Certified correlations of the spin-(½, 2) XXZ chain with single-ion anisotropy

Each cell n ∈ ℤ has spins aₙ and bₙ of lengths ½ and 2 (ħ = 1), and

H = Σₙ [aˣₙbˣₙ + aʸₙbʸₙ + bˣₙaˣₙ₊₁ + bʸₙaʸₙ₊₁ + 0.5 (aᶻₙbᶻₙ + bᶻₙaᶻₙ₊₁) + 0.25 (bᶻₙ)²].

Bound the mean of O = aˣₙbˣₙ + aʸₙbʸₙ, averaged over n, in every ground state, and then other correlations.

Bounds are rounded outwards (lower ones down, upper ones up). Widths come from the printed bounds.

The spectrum of O runs from about −1.225 to about 1.225. A matrix-product state of bond dimension χ = 48 has energy at most U = −2.1209 per cell. A ground state of H is a trial state for H + tΣₙO, so if that operator's energy is at least L(t), then t⟨O⟩ ≥ L(t) − U.

For t = 2, that operator is the sum of the translates of

K = 3 (aˣ₂bˣ₂ + aʸ₂bʸ₂) + bˣ₁aˣ₂ + bʸ₁aʸ₂ + 0.5 aᶻ₂bᶻ₂ + 0.5 bᶻ₁aᶻ₂ + 0.06 (bᶻ₁)² + 0.19 (bᶻ₂)².

The lowest sectors of K begin at −4.5363 for total Sᶻ = ±½, −4.306 for ±3/2 and −3.793 for ±5/2. So ⟨O⟩ ≥ (−4.537 + 2.1209)/2 ≥ −1.209.

For t = −1, take

K = bˣ₁aˣ₂ + bʸ₁aʸ₂ + 0.5 aᶻ₂bᶻ₂ + 0.5 bᶻ₁aᶻ₂ + 0.22 (bᶻ₁)² + 0.03 (bᶻ₂)².

The lowest sectors of K begin at −1.240 for total Sᶻ = ±½, −1.238 for ±3/2 and −1.224 for ±5/2. So ⟨O⟩ ≤ (−1.240 + 2.1209)/(−1) ≤ −0.880.

Averaged over translations, any state's density matrix on the consecutive sites a₁, b₁, a₂, b₂, a₃, b₃ (written a₁…b₃) has equal marginals on its first and last four spins. Minimizing the energy over all such matrices, at round values of t picked with hindsight from the optimization below, gives:

t | L(t) | ⟨O⟩
−1 | −1.236 | ≤ −0.884
−0.5 | −1.636 | ≤ −0.969
−0.2 | −1.9420 | ≤ −0.894
0.5 | −2.711 | ≥ −1.181
1 | −3.281 | ≥ −1.161
2 | −4.446 | ≥ −1.163

With t optimized for each side, and shown rounded, the interval closes as follows. Each row rests on separate certificates, which are not printed. Widths are fractions of the operator's spectral range.

best cluster tried of each length, by L(0) | L(0) | best t (lower, upper) | ⟨O⟩ | width | time
b₁a₂b₂ | −2.218 | 3.8, −0.75 | −1.202 to −0.910 | 12% | 0.2 s
a₁…b₂ | −2.218 | 3.8, −0.75 | −1.202 to −0.910 | 12% | 0.2 s
b₁…b₃ | −2.170 | 1.56, −0.579 | −1.167 to −0.961 | 8.4% | 1 s
a₁…b₃ | −2.156 | 1.23, −0.52 | −1.159 to −0.970 | 7.7% | 7 s

Without any U, a₁…b₃ allows −1.225 to 1.225; with U = −1.787 (χ = 1), −1.223 to −0.554; with U = −2.098 (χ = 2), −1.174 to −0.930; with U = −2.117 (χ = 4), −1.162 to −0.963.

The same method bounds other means. The last two columns, from the density matrix that gives L(0) and from the trial state, are uncertified.

operator | spectral range | proved on a₁…b₃ | width | at L(0) | trial state
aˣₙbˣₙ + aʸₙbʸₙ | 2.45 | −1.159 to −0.970 | 7.7% | −1.084 | −1.072
aᶻₙbᶻₙ | 2 | −0.190 to −0.067 | 6.2% | −0.130 | −0.133
(bᶻₙ)² | 4 | 0.428 to 0.818 | 9.8% | 0.589 | 0.625
aᶻₙaᶻₙ₊₁ | 0.5 | −0.026 to 0.040 | 13% | 0.006 | 0.006
aˣₙaˣₙ₊₁ + aʸₙaʸₙ₊₁ | 1 | 0.172 to 0.256 | 8.4% | 0.218 | 0.209
bᶻₙbᶻₙ₊₁ | 8 | −0.295 to −0.023 | 3.4% | −0.154 | −0.093
bˣₙbˣₙ₊₁ + bʸₙbʸₙ₊₁ | 9.38 | 3.271 to 4.189 | 9.8% | 3.860 | 3.680
aᶻₙbᶻₙ₊₁ | 2 | −0.061 to 0.068 | 6.5% | 0.001 | −0.0003
aˣₙbˣₙ₊₁ + aʸₙbʸₙ₊₁ | 2.45 | −1.003 to −0.680 | 13% | −0.870 | −0.793

The signs of ⟨aᶻₙaᶻₙ₊₁⟩ and ⟨aᶻₙbᶻₙ₊₁⟩ stay open.